The saturation field of the spin-1 XXZ chain with biquadratic exchange

Each site n ∈ ℤ has a spin Sₙ of length 1 (ħ = 1), and

H = H₀ − h Sᶻ_total, with H₀ = Σₙ [SˣₙSˣₙ₊₁ + SʸₙSʸₙ₊₁ + 1.5 SᶻₙSᶻₙ₊₁ − (Sₙ·Sₙ₊₁)²].

Bracket h_sat, the least h at which the polarized state is a ground state.

Bounds and percentage ranges are rounded outwards (lower ends down, upper ends up). Excesses come from the printed numbers.

The polarized state has ⟨H₀⟩ = 1.5 × 1 − 1 = 0.5 per site. A magnon (one spin lowered by a step) of momentum k costs h + T(k), with T(k) = −3 + 2 cos k.

With u = cos k, h + T = h + 2u − 3. This is h − 1 at k = 0 and h − 5 at k = π. Over all k, the largest root in h occurs at k = π. Below it a magnon lowers the energy, so h_sat ≥ h₁ = 5, where h + T = 2(u + 1).

N magnons that change H₀ by E prove h_sat ≥ −E/N. A site named twice is lowered twice. On Bloch sums of the magnon pairs S₁S₁, S₁S₂, S₁S₃ and S₁S₄ with momentum 0, H₀ changes by [[−10, 4, 0, 0], [4, −5.5, 2, 0], [0, 2, −6, 2], [0, 0, 2, −6]], with lowest level at most −12.5217, so h_sat ≥ 6.2608, above h₁. Each row below limits the span from the first magnon to the last, in sites, which cramps the larger N.

N | greatest span | states | momentum | mean span | h_sat ≥ | above h₁?
2 | 48 | 49 | 0 | 0.3 | 6.2620 | yes
3 | 24 | 324 | π | 10.3 | 5.8341 | yes
4 | 12 | 430 | 0 | 7.1 | 6.2172 | yes
5 | 8 | 378 | π | 6.2 | 5.8017 | yes
6 | 6 | 216 | 0 | 5.3 | 5.5537 | yes

The two magnons favour S₁S₁ (69%), S₁S₂ (27%) and S₁S₃ (3.2%), with the rest spread over other configurations.

From above, H is the sum of the translates of

K = Sˣ₁Sˣ₂ + Sʸ₁Sʸ₂ + (3/2) Sᶻ₁Sᶻ₂ − (S₁·S₂)² − h[(1/2) (Sᶻ₁ + Sᶻ₂)],

whose polarized state lies below all its states with 1, 2, 3 and 4 magnons beyond h ≈ 5.000, 6.8423, 1.667 and 0.000, so h_sat ≤ 6.843. Longer runs of sites, and added terms that cancel between translates, give these upper bounds:

cluster | equal shares | best terms added | excess over 6.2620 | time
S₁S₂ | 6.843 | 6.843 | 9.3% | 0.03 s
S₁S₂S₃ | 7.730 | 6.471 | 3.3% | 0.04 s
S₁…S₄ | 7.604 | 6.339 | 1.2% | 0.06 s
S₁…S₅ | 7.415 | 6.290 | 0.45% | 0.2 s

So 6.2620 ≤ h_sat ≤ 6.290, which exceeds h₁ by 25.2 to 25.8%. The lower bound comes from the row with N = 2 and greatest span 48, and the upper from the row S₁…S₅, by separate certificates that are not printed.

With coupling g on (Sₙ·Sₙ₊₁)², and 2, 3 and 4 magnons kept within spans of only 32, 16 and 10 sites, which can understate or hide their binding:

g | h₁ | reached at | from 2 to 4 magnons | best upper bound on S₁…S₅
−0.25 | 5 | k = π | not needed | 5.0001
−0.5 | 5 | k = π | 5.1463 (N = 2) | 5.2026
−1.5 | 5 | k = π | 7.4745 (N = 2) | 7.4878
−2 | 5 | k = π | 8.7061 (N = 2) | 8.7138
−3 | 5 | k = π | 11.1876 (N = 2) | 11.1912